Partition function of an Ising spin glass on a 4×4 cylinder

Spins σ = ±1 on sites a to p have H = −ΣJσσ′ over 28 bonds.
J = 1: ab, am, bn, cd, cg, co, dp, ef, ei, gh, gk, hl, im, jk, jn, kl, ko, lp, mn, no, op
J = −1: ae, bc, bf, dh, fg, fj, ij
Bound ln Z at kT = 2.

Bounds are rounded outwards (lower ones down, upper ones up), and the gaps between them come from the printed numbers.

As a trial state, keep only the tree ab, am, bn, co, dp, ef, ei, fj, gk, hl, jk, jn, kl, ko, op. Correlations multiply along it, with t = tanh(1/2) = 0.4621, so the other bonds' J⟨σσ⟩ are: ae via bnjf, t⁵; bc via njko, −t⁵; bf via nj, t³; cd via op, t³; cg via ok, t³; dh via pokl, −t⁵; fg via jk, t³; gh via kl, t³; ij via ef, t³; im via efjnba, −t⁷; lp via ko, t³; mn via ab, t³; no via jk, t³. Gibbs–Bogoliubov adds (9t³ − t⁵ − t⁷)/T to 16 ln 2 + 15 ln cosh(1/2), so ln Z ≥ 13.323. Retuning the tree's correlations gives 13.849, with fj moving most, to −0.90.

If a random tree contains each bond with probability ρ, then H is the mean of tree models with couplings J/ρ, and convexity bounds ln Z from above. With the two trees
ab, ae, am, bf, bn, cd, co, dp, gk, hl, ij, im, jk, kl, no
ab, bc, cg, dh, dp, ef, ei, fg, fj, gh, jn, ko, lp, mn, op
equally likely, ln Z ≤ 16 ln 2 + 2 ln cosh(1/2) + 13 ln cosh(1) ≤ 16.970. Over all 2,558,976 spanning trees, ρ is the effective resistance: about 0.47 on bf, bn, cg, co, fj, gk, jn, ko; 64/119 on bc, fg, jk, no; about 0.56 on ab, cd, ef, gh, ij, kl, mn, op; about 0.57 on ae, am, dh, dp, ei, hl, im, lp. The unrounded values give 16.869.

Any n sites can hold Σρ ≤ n − 1, and within that limit the best ρ evens out |J|/ρ. The densest part is the whole graph, with Σ|J| = 28 for 15 tree bonds. So ln Z ≤ 16 ln 2 + 15 ln cosh(14/15) ≤ 16.850, whatever the signs.

Splitting Z by the relative signs of some spins merges them into one, which feels the sum of their fields. Each line bounds one branch's ln Z with its own best ρ, after any constant ΣJσσ′/T among the merged spins.
b = g: field a − 2f + h + k + n; 15 ln 2 + ln cosh(1) + 8 ln cosh(15/16) + 5 ln cosh(9/10) ≤ 15.7264
b = −g: field a − 2c − h − k + n; 15 ln 2 + ln cosh(1) + 8 ln cosh(15/16) + 5 ln cosh(9/10) ≤ 15.7264
b = g = o: field a + c − 2f + h + 2k + 2n + p; 14 ln 2 + 4 ln cosh(9/8) + 4 ln cosh(1) + 5 ln cosh(9/10) ≤ 15.3666
b = g = −o: field a − c − 2f + h − p; 14 ln 2 + ln cosh(1) + 12 ln cosh(5/6) ≤ 13.8962
b = −g = o: field a − c − h + 2n + p; 14 ln 2 + ln cosh(1) + 12 ln cosh(5/6) ≤ 13.8962
b = −g = −o: field a − 3c − h − 2k − p; 14 ln 2 + ln cosh(3/2) + 5 ln cosh(1) + 7 ln cosh(11/14) ≤ 14.6977
b = g = o = d: field a + 2c − 2f + 2k + 2n + 2p; 13 ln 2 + 4 ln cosh(9/8) + 7 ln cosh(1) + ln cosh(1/2) ≤ 14.2958
b = g = o = −d: field a − 2f + 2h + 2k + 2n; 13 ln 2 + 4 ln cosh(9/8) + 6 ln cosh(1) + ln cosh(1/2) ≤ 13.8620
b = g = −o = d: field a − 2f; 13 ln 2 + ln cosh(1) + 6 ln cosh(5/6) + 4 ln cosh(1/2) ≤ 11.8044
b = g = −o = −d: field a − 2c − 2f + 2h − 2p; 13 ln 2 + 5 ln cosh(1) + 7 ln cosh(6/7) ≤ 13.4870
b = −g = o = d: field a − 2h + 2n + 2p; 13 ln 2 + 4 ln cosh(1) + 7 ln cosh(6/7) ≤ 13.0532
b = −g = o = −d: field a − 2c + 2n; 13 ln 2 + 2 ln cosh(1) + 6 ln cosh(5/6) + 4 ln cosh(1/2) ≤ 12.2381
b = −g = −o = d: field a − 2c − 2h − 2k; 13 ln 2 + 4 ln cosh(1) + 7 ln cosh(11/14) + ln cosh(1/2) ≤ 12.8355
b = −g = −o = −d: field a − 4c − 2k − 2p; 13 ln 2 + ln cosh(2) + 3 ln cosh(1) + 7 ln cosh(11/14) + ln cosh(1/2) ≤ 13.7267
The table sums Z over these branches and those of further splits, giving each its own retuned tree for the lower bound. The spins are picked greedily for the upper bound, in an untimed search. Gaps are relative to ln Z − 16 ln 2, which by enumeration is 3.517.
spins merged | ln Z ≥ | ln Z ≤ | gap | time
bg | 13.938 | 16.420 | 71% | 0.2 s
bgo | 14.115 | 16.046 | 55% | 0.3 s
bgod | 14.306 | 15.517 | 34% | 0.5 s
bgodl | 14.339 | 15.405 | 30% | 0.8 s
bgodlj | 14.409 | 15.308 | 26% | 1 s
bgodljm | 14.559 | 14.764 | 5.8% | 2 s
bgodljme | 14.607 | 14.608 | 0.028% | 0.6 s

Of 16 rings of 4 bonds, aeim, bcgf, bcon, cdhg, dhlp and ijnm are frustrated. Enumeration gives the levels −22 (×2), −20 (×10), −18 (×34), −16 (×112), … and ln Z = 14.607. Bethe's choice ρ = 1 gives 14.454, which the bounds already show to be too low. At other temperatures, without branching, ln Z is bounded as follows.
T | tree ≥ | exact | reweighted ≤
8 | 11.20 | 11.31 | 11.50
4 | 11.59 | 11.97 | 12.67
1 | 23.30 | 23.48 | 29.05
1/2 | 44.77 | 44.79 | 56.71